The monomer–dimer gas on the dual martini lattice with two types of bond

The infinite dual martini lattice has sites A and B in each cell (r₁,r₂). With a bare letter meaning cell 0, the bonds of type 1 are the translates of A–A(1,0), A–A(0,1), A–B, A–B(−1,0) and A–B(0,−1); those of type 2 are the translates of A–A(1,−1). Dimers cover bonds, no two sharing a site, with activity 2z on type 1 and z on type 2, where z = 2. Bound the pressure p = lim (ln Z)/N per site.

Bounds are rounded outwards (lower ones down, upper ones up), and the gaps between them come from the printed numbers.

By Heilmann–Lieb the matching polynomial's roots are real, with squares x ≤ 4×15 = 60, as a path continues along bonds of total weight at most 15. So p is the mean of g(x) = ½ ln(1 + 2x), whose derivatives alternate in sign. By Godsil, ⟨xᵏ⟩ counts closed walks of length 2k on the tree of self-avoiding paths, each outward step weighted by its activity over z.

From A, the paths of 1, 2, … steps weigh 16, 166, 1614, 15254, and the closed walks of 2, 4, … steps 16, 16² + 4×2×14 + 3×2×4 + 2×15 = 422, 16³ + 2×16×166 + 4×2×14² + 3×2×4² + 2×15² + 1614 = 13136, then 443718 and 15728176.
From B, the paths of 1, 2, … steps weigh 6, 84, 908, 8884, and the closed walks of 2, 4, … steps 6, 6² + 3×2×14 = 120, 6³ + 2×6×84 + 3×2×14² + 908 = 3308, then 104640 and 3562236.
With five rings of 3 bonds per cell, of total weight 28, the mean first departs from that on the tree of all non-reversing paths at k = 3: 8306 − 6×28/2 = 8222.

For k = 0, 1, …, the moments mₖ = ⟨xᵏ⟩ begin 1, 11, 271, 8222, 274179, 9645206, 351118246, 13088912428. The means of (60 − x)xᵏ begin 49, 389, 8038, 219141, 6805534, 227594114.

A Gauss, Radau or Lobatto rule replaces the spectrum by a few weighted nodes with the same moments up to order K, fixing none, one or both ends of x's range as nodes. The others are the roots of a polynomial that is orthogonal under the weight which vanishes at those ends. The rule integrates a Hermite interpolant of g, whose remainder has one sign, so rules with a node at 0 give lower bounds and the others upper bounds.
K = 1: Lobatto gives (49/60) g(0) + (11/60) g(60), so p ≥ 0.439.
   Gauss gives g(11), so p ≤ 1.568.
K = 2: Radau gives (150/271) g(0) + (121/271) g(271/11), so p ≥ 0.874.
   Radau gives 0.9412 g(389/49) + (150/2551) g(60) ≈ 1.330 + 0.141, so p ≤ 1.471.
K = 3: Lobatto gives 0.5029 g(0) + 0.4786 g(8038/389) + 0.01852 g(60) ≈ 0 + 0.896 + 0.044, so p ≥ 0.940.
   Gauss, from the roots of 50x² − 1747x + 5667, gives 0.73355 g(3.6186) + 0.26645 g(31.321) ≈ 0.7734 + 0.5533, so p ≤ 1.327.
K = 4: Radau, from the roots of 17001x² − 787807x + 6701225, gives 0.3943 g(0) + 0.4298 g(11.23) + 0.1759 g(35.11) ≈ 0 + 0.678 + 0.375, so p ≥ 1.053.
   Radau, from the roots of 242541x² − 7611127x + 20636405, gives 0.692297 g(2.9977) + 0.301657 g(28.38) + 0.00604557 g(60) ≈ 0.6733 + 0.6118 + 0.0145, so p ≤ 1.300.
K = 5: Lobatto, from the roots of x² − 42.929x + 323.70, gives 0.37072 g(0) + 0.42385 g(9.759) + 0.20359 g(33.17) + 0.0018427 g(60) ≈ 0 + 0.640 + 0.429 + 0.004, so p ≥ 1.073.
   Gauss, from the roots of 2642619x³ − 149590983x² + 1989729698x − 3075483703, gives 0.57613 g(1.7752) + 0.29579 g(17.616) + 0.1281 g(37.22) ≈ 0.4365 + 0.5309 + 0.2769, so p ≤ 1.245.

Gaps are relative to the last row's midpoint, p ≈ 1.17.
K | p ≥ | p ≤ | gap/p
6 | 1.114 | 1.234 | 10%
7 | 1.122 | 1.208 | 7.4%
8 | 1.141 | 1.203 | 5.3%
9 | 1.145 | 1.190 | 3.8%
These rules and 9 exact moments took 0.7 s. The Mayer series begins 11 − 271 + 32888/3 − 548358 ≈ −537655, with growing terms. At K = 8, knowing only x ≤ 120 gives p ≤ 1.206, and having no ceiling p ≤ 1.208, which multiply the gap by 1.0 and 1.1.

The covered share of the sites is ρ = ⟨zx/(1 + zx)⟩. Its derivatives in x alternate too, and the rules without the top node are Padé approximants. These are the first few.
ρ ≤ 11z/(1 + 11z) ≤ 0.9566
ρ ≥ 121z/(11 + 271z) ≥ 0.4376
ρ ≤ (550z + 5667z²)/(50 + 1747z + 5667z²) ≤ 0.9068
ρ ≥ (187011z + 4058606z²)/(17001 + 787807z + 6701225z²) ≥ 0.5848
K = 9 gives 0.70 ≤ ρ ≤ 0.81. The Bethe approximation, which ignores rings, gives p ≈ 1.1731, and that is not excluded by the bounds.